Delsarte–Yudin bounds for 45 particles on the sphere S⁴ with the Hertzian repulsion max(0, 1 − r/1.4)^(5/2)

N = 45 classical particles lie on the unit sphere in ℝ⁵, and r is the chord between two. The energy E sums max(0, 1 − r/1.4)^(5/2) over all 990 pairs, and E₀ is its minimum. Particles may coincide.

Bounds are rounded outwards (lower ones down, upper ones up). Gaps and the slack on the trial come from the printed bounds.

Write max(0, 1 − r/1.4)^(5/2) as f(t), with t = x·y = 1 − r²/2. The zonal polynomials of S⁴ are P₁ = t, P₂ = (5t² − 1)/4, P₃ = (7t³ − 3t)/4, P₄ = (21t⁴ − 14t² + 1)/8, P₅ = (33t⁵ − 30t³ + 5t)/8, … By the addition theorem, each structure factor S_k = 1 + (2/45) Σ_pairs P_k(t) is a sum of squares. For h = Σ c_k P_k,
E = 1012.5 c₀ − 22.5 h(1) + Σ_pairs (f − h) + 22.5 Σ_(k≥1) c_k S_k,
so E₀ ≥ 1012.5 c₀ − 22.5 h(1) if h ≤ f and c₁, c₂, … ≥ 0. Numerically f = 0.0260 + 0.0925 P₁ + 0.153 P₂ + 0.158 P₃ + 0.114 P₄ + 0.0669 P₅ + 0.0454 P₆ + 0.0405 P₇ + 0.0340 P₈ + … No coefficient with 1 ≤ k ≤ 20 is below −10⁻⁵.

Linear programs find h, and interval arithmetic proves h ≤ f. The dual optimum (uncertified) gives a particle w partners at each contact point t, and its first negative S_k shows the least degree worth trying next. Up to degree 1 nothing beats h = 0 noticeably.
degree | t (w) with w ≥ 0.01 | f(t) | lower bound | next S_k ≤ −0.002 (k ≤ 20) | seconds
2 | −1 (7), 0.163 (37) | 0, 0.002 | 1.3 | S₃ = −10 | 0.09
3 | −0.478 (20.5), 0.375 (23.5) | 0, 0.018 | 9.64 | S₄ = −3.5 | 0.1
4 | −1 (1.9), −0.322 (23.3), 0.444 (18.8) | 0, 0, 0.03 | 12.83 | S₅ = −2.6 | 0.1
5 | −0.845 (3.3), −0.346 (18.1), 0.221 (13.6), 0.561 (9) | 0, 0, 0.004, 0.063 | 13.888 | S₈ = −0.41 | 0.07
8 | −1 (0.21), −0.837 (2.9), −0.358 (17.8), 0.208 (13.9), 0.56 (9.1) | 0, 0, 0, 0.003, 0.063 | 13.894 | S₁₁ = −0.63 | 0.08
11 | −0.888 (2.3), −0.618 (1.4), −0.354 (17.2), 0.215 (14.2), 0.565 (8.8) | 0, 0, 0, 0.004, 0.064 | 13.898 | – | 0.08

The best of 300 descents has, numerically, 45 inequivalent sites, with t from −0.974 to 0.654. Its S_k start 8.3×10⁻⁵, 0.00023, 0.00022, 0.0019, 0.023, 2.0, 1.9, 0.69. Its verified energy gives 13.898 ≤ E₀ ≤ 14.034. Random positions average 25.72, so the correlation energy (the amount that the upper bound saves) is 11.69. Relative to the correlation energy, the gap is 109% at degree 2, 38% at 3, 10% at 4, 1.2% at 5, 1.2% at 8 and 1.2% at 11.

A short certificate is exactly
h = 0.023984 + 0.08448 P₁ + 0.13458 P₂ + 0.12702 P₃ + 0.07204 P₄ + 0.02002 P₅,
with h ≤ f proved on 32 subintervals. It has h(1) = 0.462124 against f(1) = 1, so E₀ ≥ 13.886. Its slack on the trial is 0.148. From unrounded values, the S_k supply 10.0% of that, including S₄ (2.1%) and S₅ (6.9%). The table shares out the rest, assigning the trial's pairs to the nearest local minimum of f − h.
t | P₁, P₂, P₃, P₄, P₅ | f | h | pairs | share of slack
−0.846 | −0.846, 0.645, −0.425, 0.217, −0.046 | 0 | −0.000001 | 97 | 8.7%
−0.345 | −0.345, −0.101, 0.187, −0.046, −0.082 | 0 | −0.000004 | 411 | 37.9%
0.221 | 0.221, −0.189, −0.147, 0.046, 0.1 | 0.003871 | 0.003868 | 236 | 28.9%
0.561 | 0.561, 0.143, −0.112, −0.166, −0.082 | 0.062892 | 0.062891 | 246 | 14.5%

The same h gives E₀ ≥ 0.011992N² − 0.231062N for every N.
N | lower | upper
43 | 12.237 | 12.377
44 | 13.049 | 13.184
45 | 13.886 | 14.034
46 | 14.746 | 14.893
47 | 15.630 | 15.778